Which occupied and virtual blocks of T1 and T2 matter: 6 electrons in 7 orbitals of the molecule C=[Si]=C with its C1–Si and Si–C3 bonds stretched to 2.80 Å

The molecule C₂H₄Si (SMILES C=[Si]=C, with its heavy atoms numbered from the left), with its C1–Si and Si–C3 bonds stretched from 1.75 to 2.80 Å. Bond lengths in Å: C3–H6, C3–H7 1.08. We keep 6 electrons in 7 localized RHF/6-31G* orbitals, and freeze the other 24. Filled in the mean field: 1 = σ(C3–H6), 2 = σ(C3–H7), 3 = sp(C3). Empty: 4 = p(Si), 5 = p(C3), 6 = σ*(C3–H6), 7 = σ*(C3–H7).

H = Σ h_pq E_pq + ½ Σ (pq|rs)(E_pq E_rs − δ_qr E_ps), where E_pq = a_p†a_q + b_p†b_q, and a and b annihilate up and down electrons. Our bounds are for this finite model, defined by these rounded integrals, with h_pq = h_qp, (pq|rs) = (qp|rs) = (rs|pq) and all others zero. Repulsion integrals under 15 were replaced by their mean field. All energies are in millihartree.
h11 = −3056, h22 = −3056, h33 = −2702, h44 = −1088, h55 = −2699, h66 = −2154, h77 = −2149, h12 = −160, h13 = −119, h16 = −361, h17 = −33, h23 = −118, h24 = −31, h26 = −34, h27 = −360, h34 = 378, h36 = 9, h37 = 10, h45 = 31, h46 = −13, h47 = −9, h56 = 7, h67 = 18
(11|11) = 708, (11|22) = 409, (11|33) = 422, (11|44) = 192, (11|55) = 481, (11|66) = 643, (11|77) = 413, (22|22) = 709, (22|33) = 421, (22|44) = 190, (22|55) = 482, (22|66) = 414, (22|77) = 643, (33|33) = 610, (33|44) = 268, (33|55) = 507, (33|66) = 432, (33|77) = 431, (44|44) = 360, (44|55) = 228, (44|66) = 194, (44|77) = 192, (55|55) = 572, (55|66) = 472, (55|77) = 472, (66|66) = 637, (66|77) = 416, (77|77) = 638
(12|12) = 16, (13|13) = 21, (15|15) = 39, (16|16) = 156, (17|17) = 21, (23|23) = 21, (25|25) = 39, (26|26) = 21, (27|27) = 156, (34|34) = 39, (35|35) = 60, (36|36) = 30, (37|37) = 30, (56|56) = 27, (57|57) = 27, (67|67) = 21
(11|12) = 18, (11|13) = 15, (11|23) = −17, (11|24) = 16, (11|26) = 33, (11|27) = 96, (11|34) = −71, (11|36) = 39, (11|37) = −36, (11|47) = 19, (22|12) = 18, (22|13) = −17, (22|16) = 96, (22|17) = 33, (22|23) = 15, (22|34) = −71, (22|36) = −36, (22|37) = 39, (22|46) = 18, (33|13) = 25, (33|16) = 101, (33|17) = −25, (33|23) = 25, (33|26) = −24, (33|27) = 101, (33|34) = −95, (33|67) = −43, (44|16) = 26, (44|27) = 27, (44|34) = 23, (55|12) = 15, (55|13) = 20, (55|16) = 112, (55|23) = 20, (55|27) = 112, (55|34) = −85, (66|26) = 24, (66|27) = 99, (66|34) = −74, (66|36) = 29, (66|37) = −23, (77|16) = 99, (77|17) = 24, (77|27) = −15, (77|34) = −74, (77|36) = −23, (77|37) = 29
(12|17) = 15, (12|26) = 15, (13|16) = 15, (13|36) = 18, (13|37) = −16, (15|25) = 19, (15|35) = 26, (15|56) = 29, (16|27) = 39, (16|34) = −26, (17|67) = 17, (23|27) = 16, (23|36) = −16, (23|37) = 18, (25|35) = 26, (25|57) = 29, (26|67) = 17, (27|34) = −26, (35|45) = −15, (35|56) = 18, (35|57) = 18, (36|37) = −23

We want the energy E of the lowest singlet to within 0.3, using only some blocks of the three-index conditions. A block takes each factor from one class of the mean field's orbitals: occupied (o), {1,2,3}; virtual (v), {4,5,6,7}. The variational 2-RDM (two-electron reduced density matrix) lower bound, or bootstrap, is a semidefinite program. Its unknowns are the one- and two-body moments (expectation values), and it minimizes ⟨H⟩ under conditions that the true state meets. The moments that it finds, the minimizer, need not be those of any state. They can be taken real, and averaged over spin rotations. We start with the sum rules ⟨N⟩ = 6, ⟨E_pq N⟩ = 6⟨E_pq⟩ and ⟨S²⟩ = 0, and with ⟨O†O⟩ ≥ 0 for every O that removes two electrons (the P condition), adds two (Q) or moves one (G). At each step we try further conditions, shortlist them, and from that list keep the cheapest that meets the target, or else the cheapest that gains at least half as much as the best. A new block can be a matrix of its own, or share one with other blocks, which adds the entries between them. If it joins the last matrix that we kept, we count only the rise in cost.

For orbital 1, say, α1 = a1†a1, β1 = b1†b1, α1′ = 1 − α1, n1 = E11, m1 = 2 − n1, S1 is its spin, and z1 and d1 project on zero and double occupation. A configuration lists the number of electrons in each orbital. The upper bound comes from a trial state, here the lowest singlet eigenvector, at −10756.918. Its main configurations, with their weights rounded down, are 2220000 95.7%, 2200200 1.9%, 0220020 0.72%, 2020002 0.71%, 2202000 0.12%, 1211010 0.09%. Numbers are computed in floating point unless they are called proved. Proved bounds are rounded outwards. Unproved energies and gains can be off by 1 in their last digit, as we round them so that they add up. Working uses the printed numbers, an expectation value given without working uses the unrounded moments, and a 0 may be a small number rounded.

Step 1. P, Q and G give −10766.852, which leaves a gap of 9.934. We show a few of the moments, rounded, in units of 10⁻⁴. We mostly pick ones that differ a lot from the trial state's, or that a test below depends on.
moment | meaning | trial state | minimizer
d6 | σ*(C3–H6) doubly occupied | 81 | 120
m1m3 | holes in σ(C3–H6) times holes in sp(C3) | 22 | 242
m2n7 | holes in σ(C3–H7) times electrons in σ*(C3–H7) | 322 | 483
n6n7 | electrons in σ*(C3–H6) times electrons in σ*(C3–H7) | 18 | 235
E61² | a pair from σ(C3–H6) to σ*(C3–H6) | −1723 | −2075
E72² | a pair from σ(C3–H7) to σ*(C3–H7) | −1718 | −2066
E63E73 | electrons from sp(C3) to σ*(C3–H6) and from sp(C3) to σ*(C3–H7) | 309 | 1005
Against the trial state, the minimizer changes the terms of H that move no electrons by +14.92. Among the others, it saves most on moving a pair from σ(C3–H6) to σ*(C3–H6) (−5.49), then a pair from σ(C3–H7) to σ*(C3–H7) (−5.43), then two electrons from sp(C3) to σ*(C3–H6) and σ*(C3–H7) (−3.20).
With K = n4 + n5 + n6 + n7 electrons excited, ⟨K(K − 1)⟩/⟨K⟩ would be 1 for double excitations alone. It is 1.05 in the trial state and 2.18 in the minimizer, whose excitations come in larger bunches.

To find the numbered tests, we scan thousands of simple three-index inequalities at the minimizer, and pick a few that it breaks, favouring short ones with a large estimated gain.

Erdahl's T2 condition is ⟨O†O + OO†⟩ ≥ 0 for any sum O of products of a creator followed by two annihilators. The three-body terms cancel. T2′ extends T2 by letting each of its two squares add its own single annihilators, on any of the same orbitals, to O.
(1) This tests the amplitude for moving an electron from σ(C3–H7) to σ*(C3–H6) with the T2′ operators u = E62a7, v = E12a2 and w = m3a7, writing (u,v) for ⟨u†v + vu†⟩.
(u,u) = ⟨n7 + ½ m2n6 − ½ m2n7 − ½ n6n7 − 2 S2·S6⟩ = 251 + ½(219) − ½(483) − ½(235) − 2(2) = −2.5, which is already impossible
(v,v) = ⟨½ m1 + z2 − ½ m1m2⟩ = ½(267) + 123 − ½(222) = 145.5
(w,w) = ⟨m3 + 2 z3⟩ = 600 + 2(276) = 1152
(u,v) = ⟨−½ E12E76 − ½ E72E16⟩ = −½(−70) − ½(151) = −40.5
(u,w) = ⟨E62m3⟩ = −165
(v,w) = 0
For O = 8u + 2v + w, (O,O) = 64(−2.5) + 4(145.5) + 1152 + 32(−40.5) + 16(−165) + 4(0) = −2362, which is impossible. The trial state gives 1798.

(2) This tests the amplitude for moving two electrons from sp(C3) to σ*(C3–H6) and σ*(C3–H7) with the T2 operators u = b6†b3a6, v = b7†b3a7 and w = a3†a6a7.
(u,u) = ⟨β3α6β6′ + β3′α6′β6⟩ = ⟨½ n6 − d6 − ⅔ S3·S6⟩ = ½(254) − 120 − ⅔(2) ≈ 5.7
(v,v) = ⟨β3α7β7′ + β3′α7′β7⟩ = ⟨½ n7 − d7 − ⅔ S3·S7⟩ = ½(251) − 118 − ⅔(2) ≈ 6.2
(w,w) = ⟨α3′α6α7 + α3α6′α7′⟩ = ⟨1 − ½ m3 − ½ n6 − ½ n7 + ¼ m3n6 + ¼ m3n7 + ¼ n6n7 − ⅓ S3·S6 − ⅓ S3·S7 + ⅓ S6·S7⟩ = 10000 − ½(600) − ½(254) − ½(251) + ¼(246) + ¼(243) + ¼(235) − ⅓(2) − ⅓(2) + ⅓(−3) ≈ 9626
(u,v) = ⟨−a6†b7†b6a7⟩ = ⟨⅔ S6·S7⟩ = ⅔(−3) = −2
(u,w) = ⟨−a7†b6†b3a3⟩ = ⟨−½ E63E73⟩ = −½(1005) = −502.5
(v,w) = ⟨a6†b7†b3a3⟩ = ⟨½ E63E73⟩ = ½(1005) = 502.5
For O = 12u − 12v + w, (O,O) = 144(5.7) + 144(6.2) + 9626 − 288(−2) + 24(−502.5) − 24(502.5) ≈ −12204, which is impossible. The trial state gives 6441.

T1 is like T2, but for products of three annihilators.
A condition's cost is its number of Lagrange multipliers: one for an equation or inequality, and r(r + 1)/2 for each spin block with r rows, which makes 3724 for P, Q and G. Its least eigenvalue is that of its matrix at the current minimizer, in the moments' units, with a row for each distinct product of operators. Its gain is the rise in the bound when we add it and solve again.
condition | cost | least eigenvalue | gain
T1 on ooo | 37 | 9590 | 0.000
T1 on oov | 744 | −41 | 1.331
T1 on ovv | 1347 | −37 | 1.571
T1 on vvv | 220 | 9586 | 0.000
T2 on o†oo | 423 | −8.5 | 0.047
T2 on o†ov | 3294 | −40 | 1.857
T2 on o†vv | 1347 | 9577 | 0.000
T2 on v†oo | 744 | 9561 | 0.000
T2 on v†ov | 5832 | −52 | 2.540
T2 on v†vv | 2380 | −48 | 0.598
We keep T1 on oov, and the gap falls to 8.603.

Step 2.
moment | meaning | trial state | minimizer
d6 | σ*(C3–H6) doubly occupied | 81 | 112
m1m2 | holes in σ(C3–H6) times holes in σ(C3–H7) | 19 | 288
m1m3 | holes in σ(C3–H6) times holes in sp(C3) | 22 | 292
E61² | a pair from σ(C3–H6) to σ*(C3–H6) | −1723 | −2041
E63E73 | electrons from sp(C3) to σ*(C3–H6) and from sp(C3) to σ*(C3–H7) | 309 | 1064
⟨K(K − 1)⟩/⟨K⟩ is 2.44, against 1.05 in the trial state.

(3) This tests the amplitude for moving two electrons from sp(C3) to σ*(C3–H6) and σ*(C3–H7) with the T2 operators u = b6†a3a6, v = b7†a3a7 and w = b3†a6a7.
(u,u) = ⟨α3α6β6′ + α3′α6′β6⟩ = ⟨½ n6 − d6 + ⅔ S3·S6⟩ = ½(242) − 112 + ⅔(−6) = 5
(v,v) = ⟨α3α7β7′ + α3′α7′β7⟩ = ⟨½ n7 − d7 + ⅔ S3·S7⟩ = ½(239) − 110 + ⅔(−6) = 5.5
(w,w) = ⟨β3′α6α7 + β3α6′α7′⟩ = ⟨1 − ½ m3 − ½ n6 − ½ n7 + ¼ m3n6 + ¼ m3n7 + ¼ n6n7 + ⅓ S3·S6 + ⅓ S3·S7 + ⅓ S6·S7⟩ = 10000 − ½(614) − ½(242) − ½(239) + ¼(271) + ¼(270) + ¼(234) + ⅓(−6) + ⅓(−6) + ⅓(−7) ≈ 9640
(u,v) = ⟨−a6†b7†b6a7⟩ = ⟨⅔ S6·S7⟩ = ⅔(−7) ≈ −4.7
(u,w) = ⟨a7†b6†b3a3⟩ = ⟨½ E63E73⟩ = ½(1064) = 532
(v,w) = ⟨−a6†b7†b3a3⟩ = ⟨−½ E63E73⟩ = −½(1064) = −532
For O = 11u − 11v − w, (O,O) = 121(5) + 121(5.5) + 9640 − 242(−4.7) − 22(532) + 22(−532) ≈ −11360, which is impossible. The trial state gives 6310.

(4) This tests the amplitude for moving two electrons from sp(C3) to σ*(C3–H6) and σ*(C3–H7) with the T1 operators u = a2b6a7, v = a2a6b7 and w = a2a3b3.
(u,u) = ⟨α2β6α7 + α2′β6′α7′⟩ = ⟨½ m2 − ¼ m2n6 − ¼ m2n7 + ¼ n6n7 − ⅓ S2·S6 + ⅓ S2·S7 − ⅓ S6·S7⟩ = 8
(v,v) = ⟨α2α6β7 + α2′α6′β7′⟩ = ⟨½ m2 − ¼ m2n6 − ¼ m2n7 + ¼ n6n7 + ⅓ S2·S6 − ⅓ S2·S7 − ⅓ S6·S7⟩ = 19
(w,w) = ⟨α2α3β3 + α2′α3′β3′⟩ = ⟨1 − ½ m2 − m3 + z3 + ½ m2m3⟩ = 9678
(u,v) = ⟨−a6†b7†b6a7⟩ = ⟨⅔ S6·S7⟩ = −5
(u,w) = ⟨−a7†b6†b3a3⟩ = ⟨−½ E63E73⟩ = −532
(v,w) = ⟨a6†b7†b3a3⟩ = ⟨½ E63E73⟩ = 532
For O = 11u − 8v + w, (O,O) = 121(8) + 64(19) + 9678 − 176(−5) + 22(−532) − 16(532) = −7474, which is impossible. The trial state gives 7024.

From here on we list a block on its own only if its least eigenvalue is negative, and among the six lowest for single blocks. We try only a few shared matrices: up to five that add a block to the last matrix that we kept and, from step 3, up to two that pair new blocks of the other type, T1 or T2. Where there are more to choose from, we compare their least eigenvalues, and favour low ones. We solve with 12 conditions, and list 8.
condition | cost | least eigenvalue | gain
T1 on ovv | 1347 | −32 | 0.961
T2 on o†oo | 423 | −1.8 | 0.013
T2 on o†ov | 3294 | −25 | 1.261
T2 on v†ov | 5832 | −30 | 1.574
T2 on v†vv | 2380 | −40 | 0.514
T1 on oov and ooo in one matrix | 337 | −2.0 | 0.044
T1 on oov and ovv in one matrix | 3291 | −41 | 2.687
T1 on oov and vvv in one matrix | 988 | −82 | 2.660
We keep T1 on oov and vvv in one matrix, and the gap falls to 5.943.

Step 3.
moment | meaning | trial state | minimizer
m1m2 | holes in σ(C3–H6) times holes in σ(C3–H7) | 19 | 207
m1n5 | holes in σ(C3–H6) times electrons in p(C3) | 45 | 272
m2n5 | holes in σ(C3–H7) times electrons in p(C3) | 45 | 279
m2n7 | holes in σ(C3–H7) times electrons in σ*(C3–H7) | 322 | 419
E61² | a pair from σ(C3–H6) to σ*(C3–H6) | −1723 | −1923
⟨K(K − 1)⟩/⟨K⟩ is 1.89, against 1.05 in the trial state.

(5) This tests the amplitude for moving an electron from σ(C3–H6) to σ*(C3–H7) with the T2 operators u = b1†a2a7, v = b7†a2a7 and w = b2†a1a7.
(u,u) = ⟨β1′α2α7 + β1α2′α7′⟩ = ⟨½ m2 − ¼ m1m2 + ¼ m1n7 − ¼ m2n7 + ⅓ S1·S2 + ⅓ S1·S7 + ⅓ S2·S7⟩ = ½(264) − ¼(207) + ¼(139) − ¼(419) + ⅓(−1) + ⅓(2) + ⅓(−10) = 7.25
(v,v) = ⟨α2α7β7′ + α2′α7′β7⟩ = ⟨½ n7 − d7 + ⅔ S2·S7⟩ = ½(223) − 101 + ⅔(−10) ≈ 3.8
(w,w) = ⟨α1β2′α7 + α1′β2α7′⟩ = ⟨½ m1 − ¼ m1m2 − ¼ m1n7 + ¼ m2n7 + ⅓ S1·S2 + ⅓ S1·S7 + ⅓ S2·S7⟩ = ½(267) − ¼(207) − ¼(139) + ¼(419) + ⅓(−1) + ⅓(2) + ⅓(−10) ≈ 149
(u,v) = ⟨b7†b1α2′ − b7†b1α7⟩ = ⟨−½ E71n7 + ⅓ E71m2 − ⅙ E72E21⟩ = −½(−6) + ⅓(27) − ⅙(5) ≈ 11.2
(u,w) = ⟨−a2†b2†b1a1⟩ = ⟨−½ E21²⟩ = −½(54) = −27
(v,w) = ⟨−a1†b7†b2a2⟩ = ⟨−½ E12E72⟩ = −½(−3) = 1.5
For O = 5u − 5v + w, (O,O) = 25(7.25) + 25(3.8) + 149 − 50(11.2) + 10(−27) − 10(1.5) ≈ −420, which is impossible. The trial state gives 252.

(6) This tests the amplitude for moving an electron from σ(C3–H6) to σ*(C3–H7) with the T1 operators u = a1a5a6, v = a2a5a7 and w = a1a2a5.
(u,u) = ⟨α1α5α6 + α1′α5′α6′⟩ = ⟨½ m1 − ¼ m1n5 − ¼ m1n6 + ¼ n5n6 + ⅓ S1·S5 + ⅓ S1·S6 + ⅓ S5·S6⟩ = −1, which is already impossible
(v,v) = ⟨α2α5α7 + α2′α5′α7′⟩ = ⟨½ m2 − ¼ m2n5 − ¼ m2n7 + ¼ n5n7 + ⅓ S2·S5 + ⅓ S2·S7 + ⅓ S5·S7⟩ = −1, which is already impossible
(w,w) = ⟨α1α2α5 + α1′α2′α5′⟩ = ⟨½ n5 + ¼ m1m2 − ¼ m1n5 − ¼ m2n5 + ⅓ S1·S2 + ⅓ S1·S5 + ⅓ S2·S5⟩ = 206
(u,v) = ⟨a2†a7†a6a1⟩ = ⟨⅙ E21E76 − ⅙ E71E26⟩ = −1
(u,w) = ⟨a6†a2α1′ − a6†a2α5⟩ = ⟨⅙ E62m1 − ⅙ E62n5 + ⅙ E61E12 + ⅙ E52E65⟩ = 30
(v,w) = ⟨−a7†a1α2′ + a7†a1α5⟩ = ⟨−⅙ E71m2 + ⅙ E71n5 − ⅙ E72E21 − ⅙ E51E75⟩ = −31
For O = 4u − 4v − w, (O,O) = 16(−1) + 16(−1) + 206 − 32(−1) − 8(30) + 8(−31) = −282, which is impossible. The trial state gives 164.

We solve with 12 conditions, and list 9.
condition | cost | least eigenvalue | gain
T1 on ovv | 1347 | −18 | 0.341
T2 on o†oo | 423 | −5.7 | 0.052
T2 on o†ov | 3294 | −27 | 0.810
T2 on v†ov | 5832 | −19 | 0.578
T2 on v†vv | 2380 | −17 | 0.092
T1 on oov, vvv and ooo in one matrix | 501 | −4.8 | 0.192
T1 on oov, vvv and ovv in one matrix | 4323 | −28 | 2.502
T2 on o†oo and o†ov in one matrix | 5985 | −36 | 1.407
T2 on o†ov and v†vv in one matrix | 11146 | −34 | 1.534
We keep T1 on oov, vvv and ovv in one matrix, and the gap falls to 3.441.

Step 4.
moment | meaning | trial state | minimizer
d7 | σ*(C3–H7) doubly occupied | 80 | 90
m1m2 | holes in σ(C3–H6) times holes in σ(C3–H7) | 19 | 133
m1n5 | holes in σ(C3–H6) times electrons in p(C3) | 45 | 221
m2n5 | holes in σ(C3–H7) times electrons in p(C3) | 45 | 221
E61² | a pair from σ(C3–H6) to σ*(C3–H6) | −1723 | −1819
Against the trial state, the minimizer changes the terms of H that move no electrons by +7.04. Among the others, it saves most on moving a pair from σ(C3–H6) to σ*(C3–H6) (−1.50), then a pair from σ(C3–H7) to σ*(C3–H7) (−1.44), then two electrons from sp(C3) to σ*(C3–H6) and σ*(C3–H7) (−1.20).
⟨K(K − 1)⟩/⟨K⟩ is 1.74, against 1.05 in the trial state.

(7) This tests the amplitude for moving two electrons from σ(C3–H7) and σ*(C3–H6) to σ(C3–H6) and σ*(C3–H7) with the T2 operators u = b7†a6a7, v = b1†a2a7 and w = b2†a1a7.
(u,u) = ⟨α6α7β7′ + α6′α7′β7⟩ = ⟨½ n7 − d7 + ⅔ S6·S7⟩ = ½(201) − 90 + ⅔(−8) ≈ 5.2
(v,v) = ⟨β1′α2α7 + β1α2′α7′⟩ = ⟨½ m2 − ¼ m1m2 + ¼ m1n7 − ¼ m2n7 + ⅓ S1·S2 + ⅓ S1·S7 + ⅓ S2·S7⟩ = ½(234) − ¼(133) + ¼(93) − ¼(365) + ⅓(−11) + ⅓(4) + ⅓(−13) ≈ 9.1
(w,w) = ⟨α1β2′α7 + α1′β2α7′⟩ = ⟨½ m1 − ¼ m1m2 − ¼ m1n7 + ¼ m2n7 + ⅓ S1·S2 + ⅓ S1·S7 + ⅓ S2·S7⟩ = ½(237) − ¼(133) − ¼(93) + ¼(365) + ⅓(−11) + ⅓(4) + ⅓(−13) ≈ 147
(u,v) = ⟨−a2†b7†b1a6⟩ = ⟨−⅙ E21E76 − ⅓ E71E26⟩ = −⅙(−6) − ⅓(−6) = 3
(u,w) = ⟨−a1†b7†b2a6⟩ = ⟨−⅙ E12E76 − ⅓ E72E16⟩ = −⅙(−65) − ⅓(131) ≈ −33
(v,w) = ⟨−a2†b2†b1a1⟩ = ⟨−½ E21²⟩ = −½(54) = −27
For O = 7u + 3v + 2w, (O,O) = 49(5.2) + 9(9.1) + 4(147) + 42(3) + 28(−33) + 12(−27) ≈ −197, which is impossible. The trial state gives 194.

We solve with 10 conditions, and list 7.
condition | cost | least eigenvalue | gain
T2 on o†oo | 423 | −3.5 | 0.022
T2 on o†ov | 3294 | −17 | 0.445
T2 on v†ov | 5832 | −12 | 0.362
T2 on v†vv | 2380 | −2.1 | 0.007
T1 on oov, vvv, ovv and ooo in one matrix | 903 | −17 | 0.477
T2 on o†ov and v†vv in one matrix | 11146 | −21 | 0.732
T2 on o†ov and v†oo in one matrix | 7062 | −21 | 0.830
We keep T1 on oov, vvv, ovv and ooo in one matrix, and the gap falls to 2.964.

Step 5.
moment | meaning | trial state | minimizer
d6 | σ*(C3–H6) doubly occupied | 81 | 90
m1n5 | holes in σ(C3–H6) times electrons in p(C3) | 45 | 204
m2n5 | holes in σ(C3–H7) times electrons in p(C3) | 45 | 202
S6·S7 | spin correlation of σ*(C3–H6) and σ*(C3–H7) | −3 | −8
E61² | a pair from σ(C3–H6) to σ*(C3–H6) | −1723 | −1799
⟨K(K − 1)⟩/⟨K⟩ is 1.63, against 1.05 in the trial state.

(8) This tests the amplitude for moving two electrons from σ(C3–H7) and σ*(C3–H6) to σ(C3–H6) and σ*(C3–H7) with the T2 operators u = b6†a6a7, v = b1†a2a6 and w = b2†a1a6.
(u,u) = ⟨α6β6′α7 + α6′β6α7′⟩ = ⟨½ n6 − d6 + ⅔ S6·S7⟩ = ½(199) − 90 + ⅔(−8) ≈ 4.2
(v,v) = ⟨β1′α2α6 + β1α2′α6′⟩ = ⟨½ m2 − ¼ m1m2 + ¼ m1n6 − ¼ m2n6 + ⅓ S1·S2 + ⅓ S1·S6 + ⅓ S2·S6⟩ = ½(231) − ¼(110) + ¼(362) − ¼(73) + ⅓(−9) + ⅓(−13) + ⅓(5) ≈ 155
(w,w) = ⟨α1β2′α6 + α1′β2α6′⟩ = ⟨½ m1 − ¼ m1m2 − ¼ m1n6 + ¼ m2n6 + ⅓ S1·S2 + ⅓ S1·S6 + ⅓ S2·S6⟩ = ½(233) − ¼(110) − ¼(362) + ¼(73) + ⅓(−9) + ⅓(−13) + ⅓(5) ≈ 11.1
(u,v) = ⟨a7†b1†b6a2⟩ = ⟨⅙ E12E76 + ⅓ E72E16⟩ = ⅙(−68) + ⅓(134) ≈ 33
(u,w) = ⟨a7†b2†b6a1⟩ = ⟨⅙ E21E76 + ⅓ E71E26⟩ = ⅙(−4) + ⅓(−4) = −2
(v,w) = ⟨−a2†b2†b1a1⟩ = ⟨−½ E21²⟩ = −½(55) = −27.5
For O = 4u − v − w, (O,O) = 16(4.2) + 155 + 11.1 − 8(33) − 8(−2) + 2(−27.5) ≈ −70, which is impossible. The trial state gives 59.

We solve with 8 conditions, and list 6.
condition | cost | least eigenvalue | gain
T2 on o†oo | 423 | −0.47 | 0.001
T2 on o†ov | 3294 | −14 | 0.333
T2 on v†ov | 5832 | −13 | 0.384
T2 on v†vv | 2380 | −2.4 | 0.010
T2 on o†ov and v†vv in one matrix | 11146 | −18 | 0.606
T2 on o†ov and v†oo in one matrix | 7062 | −16 | 0.594
We keep T2 on o†ov, and the gap falls to 2.631.

Step 6. The unit is now 10⁻⁵.
moment | meaning | trial state | minimizer
d6 | σ*(C3–H6) doubly occupied | 806 | 895
d7 | σ*(C3–H7) doubly occupied | 801 | 883
m1n5 | holes in σ(C3–H6) times electrons in p(C3) | 455 | 1829
m2n5 | holes in σ(C3–H7) times electrons in p(C3) | 453 | 1814
E61² | a pair from σ(C3–H6) to σ*(C3–H6) | −17235 | −18084
⟨K(K − 1)⟩/⟨K⟩ is 1.58, against 1.05 in the trial state.

(9) This tests the amplitude for moving two electrons from σ(C3–H7) and σ*(C3–H6) to σ(C3–H6) and σ*(C3–H7) with the T2 operators u = b6†a1a6, v = b7†a1a7 and w = b7†a2a6.
(u,u) = ⟨α1α6β6′ + α1′α6′β6⟩ = ⟨½ n6 − d6 + ⅔ S1·S6⟩ = 9
(v,v) = ⟨α1α7β7′ + α1′α7′β7⟩ = ⟨½ n7 − d7 + ⅔ S1·S7⟩ = 114
(w,w) = ⟨α2α6β7′ + α2′α6′β7⟩ = ⟨½ n6 − ¼ m2n6 + ¼ m2n7 − ¼ n6n7 + ⅓ S2·S6 + ⅓ S2·S7 + ⅓ S6·S7⟩ = 1549
(u,v) = ⟨−a6†b7†b6a7⟩ = ⟨⅔ S6·S7⟩ = −45
(u,w) = ⟨−a1†b7†b6a2⟩ = ⟨−⅓ E12E76 − ⅙ E72E16⟩ = 12
(v,w) = ⟨a1†a7†a6a2⟩ = ⟨⅙ E12E76 − ⅙ E72E16⟩ = −328
For O = 7u + 5v + w, (O,O) = 49(9) + 25(114) + 1549 + 70(−45) + 14(12) + 10(−328) = −1422, which is impossible. The trial state gives 1197.

We solve with 10 conditions, and list 7.
condition | cost | least eigenvalue | gain
T2 on v†ov | 5832 | −75 | 0.187
T2 on v†vv | 2380 | −32 | 0.009
T2 on o†ov and o†oo in one matrix | 2691 | −27 | 0.059
T2 on o†ov and o†vv in one matrix | 5451 | −17 | 0.043
T2 on o†ov and v†oo in one matrix | 3768 | −38 | 0.261
T2 on o†ov and v†ov in one matrix | 14472 | −94 | 0.442
T2 on o†ov and v†vv in one matrix | 7852 | −87 | 0.273
We keep T2 on o†ov and v†oo in one matrix, and the gap falls to 2.370.

Step 7.
moment | meaning | trial state | minimizer
d6 | σ*(C3–H6) doubly occupied | 806 | 894
m1n5 | holes in σ(C3–H6) times electrons in p(C3) | 455 | 1837
m2n5 | holes in σ(C3–H7) times electrons in p(C3) | 453 | 1818
E61² | a pair from σ(C3–H6) to σ*(C3–H6) | −17235 | −18021
E61m1 | an electron from σ(C3–H6) to σ*(C3–H6), times holes in σ(C3–H6) | −37 | −100
Against the trial state, the minimizer changes the terms of H that move no electrons by +5.68. Among the others, it saves most on moving a pair from σ(C3–H6) to σ*(C3–H6) (−1.23), then a pair from σ(C3–H7) to σ*(C3–H7) (−1.14), then an electron from σ(C3–H6) to σ(C3–H7) (−0.73).
⟨K(K − 1)⟩/⟨K⟩ is 1.57, against 1.05 in the trial state.

(10) This tests the amplitude for moving an electron from σ(C3–H6) to σ*(C3–H6) with the T2 operators u = b6†a1a6, v = b1†a1a6 and w = b7†a1a7.
(u,u) = ⟨α1α6β6′ + α1′α6′β6⟩ = ⟨½ n6 − d6 + ⅔ S1·S6⟩ = ½(1964) − 894 + ⅔(−130) ≈ 1.3
(v,v) = ⟨α1β1′α6 + α1′β1α6′⟩ = ⟨½ m1 − z1 + ⅔ S1·S6⟩ = ½(2320) − 969 + ⅔(−130) ≈ 104
(w,w) = ⟨α1α7β7′ + α1′α7′β7⟩ = ⟨½ n7 − d7 + ⅔ S1·S7⟩ = ½(1945) − 882 + ⅔(16) ≈ 101
(u,v) = ⟨b6†b1α1′ − b6†b1α6⟩ = ⟨−½ E61n6 + ½ E61m1⟩ = −½(−35) + ½(−100) = −32.5
(u,w) = ⟨−a6†b7†b6a7⟩ = ⟨⅔ S6·S7⟩ = ⅔(−53) ≈ −35
(v,w) = ⟨−a6†b7†b1a7⟩ = ⟨−⅙ E61n7 − ⅓ E71E67⟩ = −⅙(−38) − ⅓(5) ≈ 4.7
For O = 3u + v + w, (O,O) = 9(1.3) + 104 + 101 + 6(−32.5) + 6(−35) + 2(4.7) ≈ −179, which is impossible. The trial state gives 245.

We solve with 8 conditions, and list 6.
condition | cost | least eigenvalue | gain
T2 on v†ov | 5832 | −80 | 0.180
T2 on v†vv | 2380 | −36 | 0.009
T2 on o†ov, v†oo and o†oo in one matrix | 3771 | −79 | 0.187
T2 on o†ov, v†oo and o†vv in one matrix | 7395 | −14 | 0.044
T2 on o†ov, v†oo and v†ov in one matrix | 18504 | −111 | 0.645
T2 on o†ov, v†oo and v†vv in one matrix | 10444 | −137 | 0.815
We keep T2 on o†ov, v†oo and v†vv in one matrix, and the gap falls to 1.555.

We stop here, at our limit of seven steps.

These seven additions cost 24464, and fall short of the target. Leaving out each matrix in turn would lose 1.065 and 1.409. For comparison, P, Q and G would leave 2.964 with all of T1 at a cost of 6958, or 0.119 with all of T2′ at a cost of 74781.

For the conditions that we kept, the Lagrange multipliers write H as a constant plus terms with nonnegative expectation values (a sum-of-squares certificate, too long to print). Rounding them and the trial state, checking in exact arithmetic and rounding the result outwards proves −10758.474 ≤ E ≤ −10756.918.
Evaluating the certificate in the trial state shows where the remaining gap is, rounded so as to add up: 0.073 in P, 0.068 in Q, 0.411 in G, 0.583 in T1 on oov, vvv, ovv and ooo in one matrix and 0.420 in T2 on o†ov, v†oo and v†vv in one matrix.